Is the CCSD density matrix that of any state? Fluorocyclobutadiene (C₄H₃F) with C1–C4 at 2.2 Å, (10e, 9o)

The model geometry is planar Cs, with these bond lengths in Å: C1–C2 1.33; C1–C4 1.55; C2–C3 1.56; C3–C4 1.32; C4–F 1.33; C1–H1 1.07; C2–H2 1.07; C3–H3 1.07. Angles: C4–C1–C2 88°, F–C4–C1 132°, H1–C1–C2 137°, H2–C2–C1 136°, H3–C3–C2 135°. From there C1–C4 is set to 2.2 Å, with the other exactly given coordinates fixed. H is the Coulomb Hamiltonian of 10 electrons in the 9 natural orbitals of a ¹A′ CASSCF/6-31G solution, with 13 inner orbitals (13 a′) kept full. This finite model is defined by its integrals in double precision, and its lower bounds say nothing about the continuum.

Orbitals (Cs labels; main atomic weights):
1 (a″): F 2pπ
2 (a′): σ(C2–C3); C2 2p 40%, C3 2p 34%
3 (a″): π(C–C); C3 2p 39%, C4 2p 24%, C2 2p 22%
4 (a″): mixed π; C1 2p 32%, C2 2p 29%, C4 2p 25%
5 (a′): σ(C1–C4); C1 2p 40%, C4 2p 39%
6 (a′): σ*(C1–C4); C4 2p 44%, C1 2p 34%
7 (a″): mixed π; C1 2p 39%, C2 2p 22%, C4 2p 22%
8 (a″): π*(C–C); C3 2p 32%, C2 2p 27%, C4 2p 26%
9 (a′): σ*(C2–C3); C2 2p 35%, C3 2p 25%, C3 2s 21%

The determinant Φ with occupations |222220000⟩ lies at −252.2200 hartree. E is H's lowest singlet eigenvalue, in millihartree (mEh) from there, and −E will be called the correlation energy. Which positivity conditions do the CCSD moments break, and does that take the CCSD energy below E?

Energy bounds are rounded outwards (lower ones down, upper ones up), and the Hartree–Fock, MP2, CCSD and CCSD(T) energies towards E. The bounds' gaps, and the percentages that follow, come from the printed numbers.

⟨H⟩ is linear in the one- and two-electron density matrices (the moments), so its minimum under conditions that every state obeys is a lower bound, here certified in interval arithmetic. The minimizing moments are called the optimum. With annihilators a, occupations n = a†a and their total N, ⟨B†B⟩ ≥ 0 for any linear combination B of monomials aa (D), a†a† (Q) or a†a (G). For aaa (T1) or a†aa (T2), the three-electron terms cancel in ⟨B†B + BB†⟩ ≥ 0. The moments are spin-invariant, and obey the sum rules ⟨X(N − 10)⟩ = ⟨XS_z⟩ = 0 for X = 1 or a†a.

Full CI (2,676 ¹A′ functions) gives a state Ψ with the leading weights |222220000⟩ 0.791, |222202000⟩ 0.075, |221120110⟩ 0.030, |222111100⟩ 0.023, |222020200⟩ 0.020, |222020020⟩ 0.0076. Ψ proves E ≤ −164.28 and is numerically exact, so a lower bound's gap to that is its own slack. MP2, CCSD (iterated from the CISD amplitudes) and CCSD(T) are floating-point values for the same H, on the restricted Hartree–Fock solution that Φ relaxes to. Its HOMO–LUMO gap is 0.48 hartree. In mEh from Φ, it lies at −1.76, MP2 at −105.38, CCSD at −161.28 and CCSD(T) at −163.70.

The CCSD moments are symmetrized matrix elements between its left (Λ) and right states. They obey the sum rules and give its energy, but since the two states differ, squares need not be positive. Like the optima, they are uncertified. In this selection, n with no arrow counts both spins, and S is an orbital's spin.
rounded mean of | Ψ | CCSD | DQG+T1+T2 | DQG
n₁ | 2.000 | 2.000 | 2.000 | 2.000
n₂ | 1.970 | 1.971 | 1.969 | 1.960
n₃ | 1.924 | 1.924 | 1.922 | 1.916
n₄ | 1.863 | 1.869 | 1.856 | 1.834
n₅ | 1.791 | 1.796 | 1.788 | 1.770
n₆ | 0.209 | 0.204 | 0.211 | 0.231
n₇ | 0.133 | 0.128 | 0.139 | 0.162
n₈ | 0.081 | 0.080 | 0.084 | 0.088
n₉ | 0.030 | 0.029 | 0.031 | 0.039
a†₆↑a†₆↓a₅↓a₅↑ | −0.275 | −0.274 | −0.273 | −0.274
a†₇↑a†₇↓a₄↓a₄↑ | −0.149 | −0.150 | −0.151 | −0.133
a†₉↑a†₉↓a₂↓a₂↑ | −0.093 | −0.093 | −0.094 | −0.106
S₇·S₈ | −0.025 | −0.026 | −0.025 | −0.025
S₃·S₄ | −0.025 | −0.026 | −0.024 | −0.027

An eigenvalue is the least value of a condition's mean square over B with coefficients of norm 1. For the CCSD moments:
condition | eigenvalue | its operator B
D | −0.0015 | 0.77 a₆↓a₆↑ − 0.52 a₇↓a₇↑ + 0.23 a₅↓a₅↑ − 0.20 a₈↓a₈↑ − 0.10 a₆↓a₅↑ + …
Q | −0.0014 | 0.78 a†₅↑a†₅↓ − 0.49 a†₄↑a†₄↓ + 0.24 a†₆↑a†₆↓ − 0.23 a†₃↑a†₃↓ + 0.10 a†₅↑a†₆↓ + …
G | −0.0030 | 0.52 a†₄↑a₇↑ + 0.52 a†₄↓a₇↓ − 0.41 a†₅↑a₆↑ − 0.41 a†₅↓a₆↓ + 0.16 a†₃↑a₈↑ + …
T1 | −0.0014 | 0.76 a₆↓a₆↑a₁↑ − 0.53 a₇↓a₇↑a₁↑ + 0.23 a₅↓a₅↑a₁↑ − 0.20 a₈↓a₈↑a₁↑ − 0.10 a₆↓a₅↑a₁↑ + …
T2 | −0.0038 | 0.51 n₆↑a₅↑ + 0.45 n₆↓a₅↑ − 0.39 a†₅↓a₆↓a₆↑ − 0.33 n₅↓a₅↑ + 0.20 a†₇↓a₆↓a₄↑ + …

CCSD violates D, for example on orbitals 5 [σ(C1–C4)] and 6 [σ*(C1–C4)]. Take B₁ = a₅↓a₅↑ and B₂ = a₆↓a₆↑.
rounded mean of | Ψ | CCSD
B₁†B₁ = n₅↑n₅↓ | 0.87901 | 0.88093
B₂†B₂ = n₆↑n₆↓ | 0.08817 | 0.08509
B₁†B₂ = a†₅↑a†₅↓a₆↓a₆↑ | −0.27507 | −0.27431
In the last column the cross term's size exceeds the Cauchy–Schwarz limit √(0.88093×0.08509) = 0.27379. For B = 3B₁ + 10B₂, ⟨B†B⟩ = 9×0.88093 + 100×0.08509 − 60×0.27431 = −0.02123, against 0.22389 in Ψ.

CCSD violates Q, for example on orbitals 5 [σ(C1–C4)] and 6 [σ*(C1–C4)]. Take B₁ = a†₆↑a†₆↓ and B₂ = a†₅↑a†₅↓.
rounded mean of | Ψ | CCSD
B₁†B₁ = (1−n₆↑)(1−n₆↓) = 1 − n₆↑ − n₆↓ + n₆↑n₆↓ | 0.87955 | 0.88135
B₂†B₂ = (1−n₅↑)(1−n₅↓) = 1 − n₅↑ − n₅↓ + n₅↑n₅↓ | 0.08839 | 0.08511
B₁†B₂ = a₆↓a₆↑a†₅↑a†₅↓ = a†₅↑a†₅↓a₆↓a₆↑ | −0.27507 | −0.27431
In the last column the cross term's size exceeds the Cauchy–Schwarz limit √(0.88135×0.08511) = 0.27388. For B = 4B₁ + 13B₂, ⟨B†B⟩ = 16×0.88135 + 169×0.08511 − 104×0.27431 = −0.04305, against 0.40343 in Ψ.

CCSD violates G, for example on orbitals 4 [mixed π], 5 [σ(C1–C4)], 6 [σ*(C1–C4)] and 7 [mixed π]. Take B₁ = a†₇↓a₅↓ and B₂ = a†₄↑a₆↑.
rounded mean of | Ψ | CCSD
B₁†B₁ = n₅↓(1−n₇↓) = n₅↓ − n₅↓n₇↓ | 0.84238 | 0.84020
B₂†B₂ = (1−n₄↑)n₆↑ = n₆↑ − n₄↑n₆↑ | 0.01353 | 0.00633
B₁†B₂ = a†₅↓a₇↓a†₄↑a₆↑ = a†₄↑a†₅↓a₇↓a₆↑ | −0.06974 | −0.07470
In the last column the cross term's size exceeds the Cauchy–Schwarz limit √(0.84020×0.00633) = 0.07293. For B = B₁ + 10B₂, ⟨B†B⟩ = 0.84020 + 100×0.00633 − 20×0.07470 = −0.02080, against 0.80058 in Ψ.

CCSD violates T1, for example on orbitals 1 [F 2pπ], 4 [mixed π], 5 [σ(C1–C4)], 6 [σ*(C1–C4)] and 7 [mixed π]. Take B₁ = a₅↓a₄↑a₁↑, B₂ = a₅↑a₄↓a₁↑ and B₃ = a₇↑a₆↓a₁↑ (braces are anticommutators).
rounded mean of | Ψ | CCSD
{B₁†, B₁} = n₁↑n₄↑n₅↓ + (1−n₁↑)(1−n₄↑)(1−n₅↓) = 1 − n₁↑ − n₄↑ − n₅↓ + n₁↑n₄↑ + n₁↑n₅↓ + n₄↑n₅↓ | 0.8468 | 0.8449
{B₂†, B₂} = n₁↑n₄↓n₅↑ + (1−n₁↑)(1−n₄↓)(1−n₅↑) | 0.8468 | 0.8449
{B₃†, B₃} = n₁↑n₆↓n₇↑ + (1−n₁↑)(1−n₆↓)(1−n₇↑) | 0.0195 | 0.0126
{B₁†, B₂} = [n₁↑ + (1−n₁↑)]a†₄↑a†₅↓a₅↑a₄↓ = a†₄↑a†₅↓a₅↑a₄↓ | −0.0116 | −0.0127
{B₁†, B₃} = [n₁↑ + (1−n₁↑)]a†₄↑a†₅↓a₇↑a₆↓ = a†₄↑a†₅↓a₇↑a₆↓ | 0.0816 | 0.0750
{B₂†, B₃} = [n₁↑ + (1−n₁↑)]a†₄↓a†₅↑a₇↑a₆↓ = a†₄↓a†₅↑a₇↑a₆↓ | −0.0697 | −0.0747
For B = B₁ − B₂ − 11B₃, the last column gives ⟨B†B + BB†⟩ = 0.8449 + 0.8449 + 121×0.0126 + 2×0.0127 − 22×0.0750 − 22×0.0747 = −0.0536, against 0.7477 in Ψ.

CCSD violates T2, for example on orbitals 1 [F 2pπ], 4 [mixed π], 5 [σ(C1–C4)], 6 [σ*(C1–C4)] and 7 [mixed π]. Take B₁ = a†₇↑a₅↑a₁↑, B₂ = a†₆↑a₄↑a₁↑ and B₃ = a†₅↓a₇↓a₁↑.
rounded mean of | Ψ | CCSD
{B₁†, B₁} = n₁↑n₅↑(1−n₇↑) + (1−n₁↑)(1−n₅↑)n₇↑ = n₇↑ + n₁↑n₅↑ − n₁↑n₇↑ − n₅↑n₇↑ | 0.8423 | 0.8401
{B₂†, B₂} = n₁↑n₄↑(1−n₆↑) + (1−n₁↑)(1−n₄↑)n₆↑ | 0.8408 | 0.8388
{B₃†, B₃} = n₁↑(1−n₅↓)n₇↓ + (1−n₁↑)n₅↓(1−n₇↓) | 0.0134 | 0.0065
{B₁†, B₂} = −[n₁↑ + (1−n₁↑)]a†₅↑a†₆↑a₇↑a₄↑ = −a†₅↑a†₆↑a₇↑a₄↑ | 0.0030 | 0.0028
{B₁†, B₃} = [n₁↑ + (1−n₁↑)]a†₅↑a†₅↓a₇↓a₇↑ = a†₅↑a†₅↓a₇↓a₇↑ | −0.0227 | −0.0179
{B₂†, B₃} = [n₁↑ + (1−n₁↑)]a†₄↑a†₅↓a₇↓a₆↑ = a†₄↑a†₅↓a₇↓a₆↑ | −0.0697 | −0.0747
For B = B₁ + 3B₂ + 31B₃, the last column gives ⟨B†B + BB†⟩ = 0.8401 + 9×0.8388 + 961×0.0065 + 6×0.0028 − 62×0.0179 − 186×0.0747 = −0.3514, against 6.9333 in Ψ.

The lower bounds L are:
conditions | L | gap over −E | seconds
DQ | −1662.01 | 912% | 0.5
DQG | −186.98 | 14% | 0.5
DQG+T1 | −174.08 | 6.0% | 1.3
DQG+T1+T2 | −166.40 | 1.3% | 15
Each comes with an identity ⟨H⟩ − L = a sum of squares, which holds for any moments that obey the sum rules. Split by condition, the certificates found give, in mEh:
certificate | moments | D | Q | G | T1 | T2 | rounding | ⟨H⟩ − L
DQ | Ψ | 65.53 | 1432.19 | – | – | – | 0.01 | 1497.73
DQ | CCSD | 64.29 | 1436.43 | – | – | – | 0.01 | 1500.73
DQG | Ψ | 2.51 | 2.13 | 18.05 | – | – | 0.01 | 22.70
DQG | CCSD | 2.51 | 2.23 | 20.96 | – | – | 0.00 | 25.70
DQG+T1 | Ψ | 0.09 | 0.30 | 4.59 | 4.81 | – | 0.01 | 9.80
DQG+T1 | CCSD | 0.07 | 0.10 | 7.61 | 5.03 | – | −0.01 | 12.80
DQG+T1+T2 | Ψ | 0.02 | 0.01 | 0.49 | 0.00 | 1.60 | 0.00 | 2.12
DQG+T1+T2 | CCSD | 0.02 | 0.00 | 1.19 | 0.00 | 3.90 | 0.01 | 5.12

CCSD is at least 3.00 mEh above E (about 1.8% of −E), although no state has its moments. CCSD(T) is at least 0.58 mEh above E (about 0.35% of −E). MP2 is at least 58.90 mEh above E (about 36% of −E).